Sturmian bounds for HeH₇⁸⁺ as a heptagonal pyramid

Nuclei 1–7 (charge 1) are at height z = 0, 2.875 from the z axis, at azimuths 0°, 360/7°, …, 2160/7°; nucleus 8 (charge 2) is at (0,0,3). They are held fixed. An electron in ℝ³, at distances r₁, …, r₈ from them, has H = −½Δ − 1/r₁ − … − 1/r₇ − 2/r₈ in atomic units. We enclose its ground energy E.

Bounds are rounded outwards (lower ones down, upper ones up), and the ratios Mv/v up for E's lower bound and down for its upper one. Gaps and percentages of −E come from the printed bounds.

The point group C₇v makes the sites within {1–7} equivalent. The table gives the distances Rᵢⱼ, the potential of the other charges Zⱼ, and ⟨H⟩ (rounded up) in each nucleus's own 1s orbital. Distances, overlaps and matrices are shown rounded, but used unrounded.
site | to 1 | to 2 | to 3 | to 4 | to 5 | to 6 | to 7 | to 8 | Σ Zⱼ/Rᵢⱼ | 1s energy
1 | 0 | 2.49 | 4.50 | 5.61 | 5.61 | 4.50 | 2.49 | 4.16 | 2.08 | −2.56
8 | 4.16 | 4.16 | 4.16 | 4.16 | 4.16 | 4.16 | 4.16 | 0 | 1.68 | −3.68
Site 8 gives E ≤ −3.68, and merging all 9 units of charge gives E ≥ −40.5.

In the inner product of −½Δ + k²/2, k/rᵢ = Σₙ Pᵢₙ/n, where Pᵢₙ projects on the n² Sturmians of shell n about site i (hydrogen orbitals, all with exponent k). So H ≥ −k²/2 exactly when K = Σ ZᵢPᵢₙ/n is at most k (Birman–Schwinger). Past shell N, replacing 1/n by 1/(N+1) raises K and gives a lower bound on E, while replacing it by 0 gives an upper bound. As Σₙ Pᵢₙ = 1, either leaves a finite matrix.

For N = 1, K ≤ 4.5 + ½Σ ZᵢPᵢ₁, and that sum's nonzero eigenvalues are those of Mᵢⱼ = S(Rᵢⱼ)Zⱼ, with the overlap S(R) = (1+kR)e^(−kR). For a positive v, the top one lies between the least and greatest (Mv)ᵢ/vᵢ (Collatz–Wielandt). At k = 5.6, S(2.49) = 1.3×10⁻⁵ and the rest are under 0.0005. With v = 1 the greatest ratio is 2.001. So K ≤ 4.5 + 2.001/2 ≤ 5.6, and E ≥ −15.68.
For the upper bound, K ≥ Σ ZᵢPᵢ₁. At k = 1.97, S(2.49) = 0.043, S(4.16) = 0.0026, S(4.50) = 0.0014 and the rest are under 0.0005. With v = 1 on {8} alone the least ratio is 2.000. So K reaches 2.000 ≥ 1.97, and E ≤ −1.94045.

More shells, with k tuned, give these bounds in interval arithmetic. Only functions invariant under C₇v are needed, as the ground state is positive.
N | functions | tail 9/(N+1) | lower | upper | gap/(−E) | time
1 | 2 | 9/2 | −15.2 | −2.0 | 360% | 20 ms
2 | 7 | 3 | −9.39 | −2.00 | 202% | 10 ms
3 | 16 | 9/4 | −7.04 | −2.06 | 136% | 10 ms
4 | 30 | 9/5 | −5.79 | −2.36 | 94% | 10 ms
6 | 77 | 9/7 | −4.52 | −3.00 | 41% | 40 ms
8 | 157 | 1 | −4.04 | −3.36 | 19% | 70 ms
12 | 457 | 9/13 | −3.80 | −3.57 | 6.3% | 0.3 s
16 | 1000 | 9/17 | −3.75 | −3.63 | 3.3% | 1.9 s
20 | 1862 | 3/7 | −3.722 | −3.664 | 1.6% | 7.6 s
From N = 12 to 20 the gap falls like N^−2.7. At N = 20 the printed upper bound still doesn't beat site 8's single orbital, −3.68. An uncertified Ritz calculation in 389 Gaussians gives −3.698.

A cut only misprices the weight beyond it. Here, uncertified, are the N = 20 trial state's weights ⟨Pᵢₙ⟩ in percent, the Gaussians' ⟨1/rᵢ⟩ = −∂E/∂Zᵢ, and the same derivative of the N = 2 lower bound.
site | n=1 | 2 | 3 | 4 | 5 | 6 | 7 | 8 | 9 | n>9 | ⟨1/rᵢ⟩ | at N=2
1 | <0.1 | <0.1 | 0.2 | 1.2 | 5.2 | 13.8 | 20.8 | 16.2 | 8.8 | 33.8 | 0.245 | 1.44
8 | 87.9 | 11.1 | 0.8 | 0.1 | 0.1 | <0.1 | <0.1 | <0.1 | <0.1 | <0.1 | 1.97 | 4.33
So ⟨−½Δ⟩ ≈ −3.698 + 7×0.245 + 2×1.97 ≈ 2.0. Cutting only some sites from 12 shells to 2 drops the lower bound from −3.798 to −9.389 for {1–7} (153% of −E) and −3.799 for {8} (0.027%).

Changing the charge of {1–7}, at N = 12:
charge | E
0.25 | [−2.451, −2.380]
0.5 | [−2.90, −2.77]
0.75 | [−3.35, −3.17]
1 | [−3.80, −3.57]
1.25 | [−4.25, −3.99]
1.5 | [−4.71, −4.41]
E is concave in it, with slope −7⟨1/r₁⟩. So the chords from 1 to 0.25 and 1.5 prove 0.21 ≤ ⟨1/r₁⟩ ≤ 0.326.